A wire network of nine cells at flux 3/8 per square

· · · 1
2 3 4 5
6 7 8 ·
9 · · ·

Equal digits mark the unit squares of one cell, and thin wires follow the cells' outlines. With f = 3/8 flux quanta per square, bound the lowest eigenvalue λ of (−i d/ds − a)², where a is the vector potential along a wire and junctions are Kirchhoff. In a superconductor, λ sets the Little–Parks shift of Tc.

Bounds are rounded outwards (lower ones down, upper ones up). Percentages come from the printed bounds.

From the picture's lower left corner, the junctions are at A(1, 3), B(2, 3), C(3, 3), D(4, 3), E(0, 2), F(1, 2), G(2, 2), H(3, 2), I(0, 1), J(1, 1), K(2, 1). A ring of length P whose flux is δ from an integer costs at least (2πδ/P)². Share out each wire's kinetic energy among rings:

cells enclosed | wires | P | flux | level | share | share×level ≥
1 | CD CD′ | 4 | 3/8 | 9π²/256 | 1/2 | 0.173
2 | AE AF EF | 4 | 3/8 | 9π²/256 | 1/2 | 0.173
3 | AB AF BG FG | 4 | 3/8 | 9π²/256 | 1/2 | 0.173
4 | BC BG CH GH | 4 | 3/8 | 9π²/256 | 1/2 | 0.173
5 | CD CH DH | 4 | 3/8 | 9π²/256 | 1/2 | 0.173
6 | EF EI FJ IJ | 4 | 3/8 | 9π²/256 | 1/2 | 0.173
7 | FG FJ GK JK | 4 | 3/8 | 9π²/256 | 1/2 | 0.173
8 | GH GK HK | 4 | 3/8 | 9π²/256 | 1/2 | 0.173
9 | IJ IJ′ | 4 | 3/8 | 9π²/256 | 1/2 | 0.173
1, 2, 3, 4, 5, 6, 7, 8, 9 | AB AE BC CD′ DH EI HK IJ′ JK | 16 | 27/8 | 9π²/4096 | 1/2 | 0.010

No wire's shares may exceed 1 in all, and each wire collects share×level from every ring through it. The phase θ is for later.

wire | cells beside it | ℓ | θ = 2πf∫x dy | share used | cost per probability
AB | 3 | 1 | 0 | 1 | 0.173 + 0.010 = 0.183
AE | 2 | 2 | 0 | 1 | 0.173 + 0.010 = 0.183
AF | 2, 3 | 1 | −3π/4 | 1 | 0.173 + 0.173 = 0.346
BC | 4 | 1 | 0 | 1 | 0.173 + 0.010 = 0.183
BG | 3, 4 | 1 | −3π/2 | 1 | 0.173 + 0.173 = 0.346
CD | 1, 5 | 1 | 0 | 1 | 0.173 + 0.173 = 0.346
CD′ | 1 | 3 | −3π/4 | 1 | 0.173 + 0.010 = 0.183
CH | 4, 5 | 1 | −9π/4 | 1 | 0.173 + 0.173 = 0.346
DH | 5 | 2 | −3π | 1 | 0.173 + 0.010 = 0.183
EF | 2, 6 | 1 | 0 | 1 | 0.173 + 0.173 = 0.346
EI | 6 | 1 | 0 | 1 | 0.173 + 0.010 = 0.183
FG | 3, 7 | 1 | 0 | 1 | 0.173 + 0.173 = 0.346
FJ | 6, 7 | 1 | −3π/4 | 1 | 0.173 + 0.173 = 0.346
GH | 4, 8 | 1 | 0 | 1 | 0.173 + 0.173 = 0.346
GK | 7, 8 | 1 | −3π/2 | 1 | 0.173 + 0.173 = 0.346
HK | 8 | 2 | −9π/4 | 1 | 0.173 + 0.010 = 0.183
IJ | 6, 9 | 1 | 0 | 1 | 0.173 + 0.173 = 0.346
IJ′ | 9 | 3 | 3π/4 | 1 | 0.173 + 0.010 = 0.183
JK | 7 | 1 | 0 | 1 | 0.173 + 0.010 = 0.183

The cheapest wire bounds the whole, so λ ≥ 0.183, set by AB, AE, BC, CD′, DH, EI, HK, IJ′ and JK. From above, London's trial state has constant modulus. If its phase winds (0, 0, 1, 0, 1, 1, 0, 0, 0) times around the cells, its loop currents 2πj obey Kirchhoff's equations, with lengths as resistances and winding − flux as the source:

4j₁ − j₅ = −3/8
4j₂ − j₃ − j₆ = −3/8
−j₂ + 4j₃ − j₄ − j₇ = 1 − 3/8
−j₃ + 4j₄ − j₅ − j₈ = −3/8
−j₁ − j₄ + 4j₅ = 1 − 3/8
−j₂ + 4j₆ − j₇ − j₉ = 1 − 3/8
−j₃ − j₆ + 4j₇ − j₈ = −3/8
−j₄ − j₇ + 4j₈ = −3/8
−j₆ + 4j₉ = −3/8

Thus j ≈ (−0.06276, −0.03713, 0.11311, −0.06638, 0.12396, 0.11336, −0.06903, −0.12760, −0.06541), and Σj×(right side) ≈ 0.37964. Times 4π², over the total length 26, this gives λ ≤ 0.5765. The windings (0, 0, 0, 1, 0, 1, 0, 0, 0) give the next-lowest value, 0.5907.

Solving on each wire gives an exact count. The levels below k² number Σ⌊kℓ/π⌋ plus the negative pivots of the Hermitian matrix with diagonal Σ cot kℓ and off-diagonals −Σexp(iθ)/sin kℓ.

Here every kℓ is below π, so only the pivots count.

k | pivots, A to K | count
0.6711 | 2.75, 2.84, 2.39, 0.478, 2.14, 2.91, 2.97, 1.16, 0.524, 1.23, 0.0016 | 0
0.6712 | 2.75, 2.84, 2.39, 0.477, 2.14, 2.91, 2.96, 1.16, 0.522, 1.23, −0.0059 | 1

The count gives 0.45037 ≤ λ ≤ 0.45051. The rings reach 41% of that upper bound, and London's exceeds it by 28%.

The three methods at this and other fields:

flux f | rings' bound, best shares | λ | London's bound | windings
1/12 | 0.0317 | 0.0580 to 0.0581 | 0.0591 | (0, 0, 0, 0, 0, 0, 0, 0, 0)
1/6 | 0.102 | 0.200 to 0.201 | 0.237 | (0, 0, 0, 0, 0, 0, 0, 0, 0)
1/4 | 0.185 | 0.329 to 0.330 | 0.431 | (0, 0, 1, 0, 0, 0, 0, 0, 0)
1/3 | 0.138 | 0.423 to 0.424 | 0.523 | (0, 0, 0, 1, 0, 1, 0, 0, 0)
3/8 | 0.184 | 0.45037 to 0.45051 | 0.577 | (0, 0, 1, 0, 1, 1, 0, 0, 0)
5/12 | 0.219 | 0.471 to 0.472 | 0.586 | (0, 0, 1, 0, 1, 1, 0, 1, 0)
1/2 | 0.327 | 0.481 to 0.482 | 0.564 | (0, 0, 1, 0, 1, 1, 0, 1, 0)